Randomly frozen atoms in a harmonic simple cubic lattice: the zero-point energy

Atoms of mass 1 on the infinite simple cubic lattice have one displacement x each. A site has 6 neighbours. A bond costs ½K(x_i − x_j)², with K = 1. Independently, with probability 1/2, each atom is frozen in place.
Bound the quantum ground-state energy per atom, e, with ħ = 1.

Bounds and ranges, including those in percent, are rounded outwards (lower ends down, upper ends up). Gaps and other percentages come from the printed bounds.

Let ξ = 1 or 0 be the factor on an atom's inverse mass, so that ξ_k = ⟨ξᵏ⟩ = 1/2 for every k ≥ 1. With D the force-constant matrix in mass-weighted coordinates, e = ½ tr √D per atom. This is 1.193764 to 1.193809 if every ξ = 1, and 0 if every ξ = 0. It is jointly concave in the ξ's and, as a trace norm, jointly convex in their square roots. By Jensen's inequality, the uniform crystal with ξ = 1/2 gives e ≤ 0.845, and that with ξ = 1/4 = ⟨√ξ⟩² gives e ≥ 0.596. The latter is also the energy of two pure domains, up to rounding.

At most μ₀ = 1/2 mode per atom can have ω > 0. The moments μ_k = tr Dᵏ per atom are sums over closed walks on the atoms. Staying has the weight 6/m, and stepping along a bond −K/m. Using one atom j times brings a factor ξ_j:
μ₁ = 6ξ₁ = 3
μ₂ = 36ξ₂ + 6ξ₁² = 39/2
μ₃ = 216ξ₃ + 108ξ₁ξ₂ = 135
μ₄ = 1296ξ₄ + 864ξ₁ξ₃ + 438ξ₂² + 60ξ₁²ξ₂ + 24ξ₁⁴ = 1965/2
μ₅ = 7776ξ₅ + 6480ξ₁ξ₄ + 6660ξ₂ξ₃ + 900ξ₁²ξ₃ + 900ξ₁ξ₂² + 720ξ₁³ξ₂ = 7443

Now 2e sums ω over the modes, and μ_k sums ω²ᵏ. By Hölder's inequality, e ≤ ½√(μ₀μ₁) ≤ 0.6124 and e ≥ ½√(μ₁³/μ₂) ≥ 0.5883. Polynomials that are nonnegative for ω ≥ 0 and have no odd power beyond ω, summed over the modes, do better:
(ω − 2)²(ω − 3)²(ω² + 10ω + 31) = ω⁶ − 32ω⁴ + 583ω² − 1500ω + 1116 ≥ 0, so 3000e ≤ 1116μ₀ + 583μ₁ − 32μ₂ + μ₃, or e ≤ 0.6060.
ω(ω − 2)²(ω − 3)²(31ω³ + 310ω² + 1111ω + 1500) = 31ω⁸ − 842ω⁶ + 8623ω⁴ − 50004ω² + 54000ω ≥ 0, so 108000e ≥ 50004μ₁ − 8623μ₂ + 842μ₃ − 31μ₄, or e ≥ 0.6025.

Such polynomials with n double roots need the moments up to μ_2n, and the best roots are Gauss nodes. The moments are exact, from an expansion in the fluctuations of ξ with the listed number of terms.
n | μ_2n/μ_(2n−1) | terms | e ≥ | e ≤ | gap/upper bound | seconds from n − 1 to n
2 | 7.28 | 260 | 0.60401 | 0.60582 | 0.30% | 0.002
3 | 7.83 | 2196 | 0.605360 | 0.605561 | 0.033% | 0.007
4 | 8.22 | 17372 | 0.605515 | 0.605542 | 0.0045% | 0.03
5 | 8.52 | 133252 | 0.605536 | 0.605540 | 0.00066% | 0.3
In all, 0.605536 ≤ e ≤ 0.605540.

The random mixture lies 1.446% to 1.451% above two pure domains. At other probabilities, with n = 5:
probability | μ₁ | μ₂ | e ≥ | e ≤ | excess over domains
0.1 | 5.4 | 37.26 | 1.07782 | 1.07817 | 0.31% to 0.36%
0.25 | 4.5 | 30.375 | 0.902379 | 0.902451 | 0.78% to 0.80%
0.75 | 1.5 | 9.375 | 0.304535 | 0.304536 | 2.038% to 2.043%
0.9 | 0.6 | 3.66 | 0.122214 | 0.122215 | 2.373% to 2.378%